Casimir inequalities for the spin-(½, ½, 1, ½, ½) Heisenberg kagome strip

Each cell n ∈ ℤ has spins aₙ, bₙ, cₙ, dₙ and fₙ of lengths ½, ½, 1, ½ and ½ (ħ = 1), and

H = Σₙ [4 (aₙ·cₙ + bₙ·cₙ + cₙ·dₙ + cₙ·fₙ) + 2 (aₙ·dₙ + bₙ·fₙ) + dₙ·aₙ₊₁ + fₙ·bₙ₊₁].

Bound the ground-state energy per cell, e, in exact rationals by adding angular momenta.

Bounds and percentage ranges are rounded outwards (lower ends down, upper ends up), but a fraction's decimal after ≈ is rounded to the nearest. The gap and percentages come from the printed bounds.

Averaged over n, let x = ⟨aₙ·cₙ + bₙ·cₙ + cₙ·dₙ + cₙ·fₙ⟩/4, y = ⟨aₙ·dₙ + bₙ·fₙ⟩/2 and z = ⟨dₙ·aₙ₊₁ + fₙ·bₙ₊₁⟩/2, so that e = 16x + 4y + 2z. A block here is two groups of spins, with one coupling inside each and one between them. The pairs in a group of total length A add up to [A(A + 1) − Σs(s + 1)]/2, and groups of lengths A ≥ B have a scalar product in [−B(A + 1), AB]. A block's lowest level, averaged over its images under the lattice's symmetries, is a linear inequality on the means, and a linear program combines these.

Single bonds give x ≥ −1, y ≥ −3/4 and z ≥ −3/4, so e ≥ −16 − 3 − 3/2 = −41/2 = −20.5.

Blocks of three spins:
- With a₁ + d₁ of length 0 or 1, c₁·(a₁ + d₁) + 2 a₁·d₁ is at least 0 − 3/2 = −3/2 or −2 + 1/2 = −3/2, so x + y ≥ −3/4 (the last optimum had −7/4).
- d₁·(c₁ + a₂) ≥ −½×(3/2 + 1), so x + z ≥ −5/4 (was −7/4).
Then e = 10x + 4(x + y) + 2(x + z) ≥ −10 − 3 − 5/2 = −31/2 = −15.5. An optimal point is x = −1, y = 1/4, z = −1/4.

Blocks of four spins:
- c₁·(a₁ + b₁ + d₁) ≥ −1×(3/2 + 1), so x ≥ −5/6 (was −1).
Then e = 10x + 4(x + y) + 2(x + z) ≥ −25/3 − 3 − 5/2 = −83/6 ≈ −13.8333. An optimal point is x = −5/6, y = 1/12, z = −5/12.

Blocks of five spins:
- c₁·(a₁ + b₁ + d₁ + f₁) ≥ −1×(2 + 1), so x ≥ −3/4 (was −5/6).
Then e = 10x + 4(x + y) + 2(x + z) ≥ −15/2 − 3 − 5/2 = −13. An optimal point is x = −3/4, y = 0, z = −1/2. Such blocks of six gain nothing in x, y and z alone.

Bring in the uncoupled p = ⟨aₙ·bₙ + dₙ·fₙ⟩/2 and q = ⟨aₙ·fₙ + bₙ·dₙ⟩/2, which must cancel in the end:
- With a₁ + b₁ + d₁ + f₁ of length 0, 1 or 2, 2 c₁·(a₁ + b₁ + d₁ + f₁) + a₁·b₁ + a₁·d₁ + a₁·f₁ + b₁·d₁ + b₁·f₁ + d₁·f₁ is at least 0 − 3/2 = −3/2, −4 − 1/2 = −9/2 or −6 + 3/2 = −9/2, so 4x + y + p + q ≥ −9/4.
- With a₁ + d₁ of length 0 or 1, −2 b₁·(a₁ + d₁) + a₁·d₁ is at least 0 − 3/4 = −3/4 or −1 + 1/4 = −3/4, so y − 2p − 2q ≥ −3/4.
Then e = (10/3)x + (8/3)(4x + y + p + q) + 2(x + z) + (4/3)(y − 2p − 2q) ≥ −5/2 − 6 − 5/2 − 1 = −12. An optimal point is x = −3/4, y = 1/4, z = −1/2, p = 1/4, q = 1/4.

All two-group blocks of up to six among seven consecutive spins (ordered a₁, b₁, c₁, d₁, f₁, a₂, …), with 12 unknowns, stay at −12. The uncoupled p and q were picked with hindsight, by trying subsets of the means in this program's certificate.

From above, take products of blocks in which two groups at full length are coupled to their least total spin. The projection theorem gives the moments, and a bond between blocks has their product. Periods of 1 and 2 cells were searched.
- Single spins, repeated every two cells: point a₁, b₁, d₁, f₁, c₂ up and c₁, a₂, b₂, d₂, f₂ down. Then x = −1/2, y = 1/4 and z = −1/4, so e ≤ −15/2 = −7.5.
- Pairs, repeated every two cells: couple c₁ with a₁ to total spin ½, pointing up, so that ⟨a₁·c₁⟩ = −1, ⟨cᶻ₁⟩ = 2/3 and ⟨aᶻ₁⟩ = −1/6; likewise c₂ with d₂, pointing down; point a₂, b₂, f₂ up and b₁, d₁, f₁ down. Then x = (−6×1/3 − 2×1)/8 = −1/2, y = (2×1/12 + 2×1/4)/4 = 1/6 and z = (−3×1/4 − 1/36)/4 = −7/36, so e ≤ −139/18 ≈ −7.7222.
- Up to five spins, repeated every two cells: couple a₁ + b₁ + d₁ + f₁ (spin 2) with c₁ to total spin 1, pointing up, so that, for example, ⟨a₁·c₁⟩ = −3/4, ⟨aᶻ₁⟩ = 3/8 and ⟨cᶻ₁⟩ = −1/2; likewise a₂ + b₂ + d₂ + f₂ with c₂, pointing down. Then x = −3/4, y = 1/4 and z = −9/64, so e ≤ −361/32 ≈ −11.2813.

Numerically, weighted clusters of 11 spins certify e ≥ −11.591 (0.4 s for the best cluster tried), and a matrix-product state of bond dimension 32 certifies e ≤ −11.502 (1 s). The gap between the rational bounds −12 and −361/32 is 0.7188, about 6.2% of |e| ≈ 11.502. By the numerical bounds, the rational lower bound's own error is 56 to 70% of that gap.

The matrix-product state has x = −0.7402, y = 0.2336, z = −0.2965, p = 0.2466 and q = 0.2344 (uncertified). Its excess over −12 is the sum of each inequality's slack times its multiplier:

inequality | slack | multiplier | product
x ≥ −3/4 | 0.0098 | 10/3 | 0.0327
4x + y + p + q ≥ −9/4 | 0.0038 | 8/3 | 0.0101
x + z ≥ −5/4 | 0.2133 | 2 | 0.4266
y − 2p − 2q ≥ −3/4 | 0.0216 | 4/3 | 0.0288

These products, from the rounded means, add up to 0.4982.

With coupling J on the z bonds, e = 16x + 4y + 2Jz. Leaving out the uncoupled pairs, the inequalities above give:

J | optimal x, y, z | e ≥
0 to 6 | −3/4, 0, −1/2 | −12 − J
6 to 16 | −1/2, −1/4, −3/4 | −9 − (3/2)J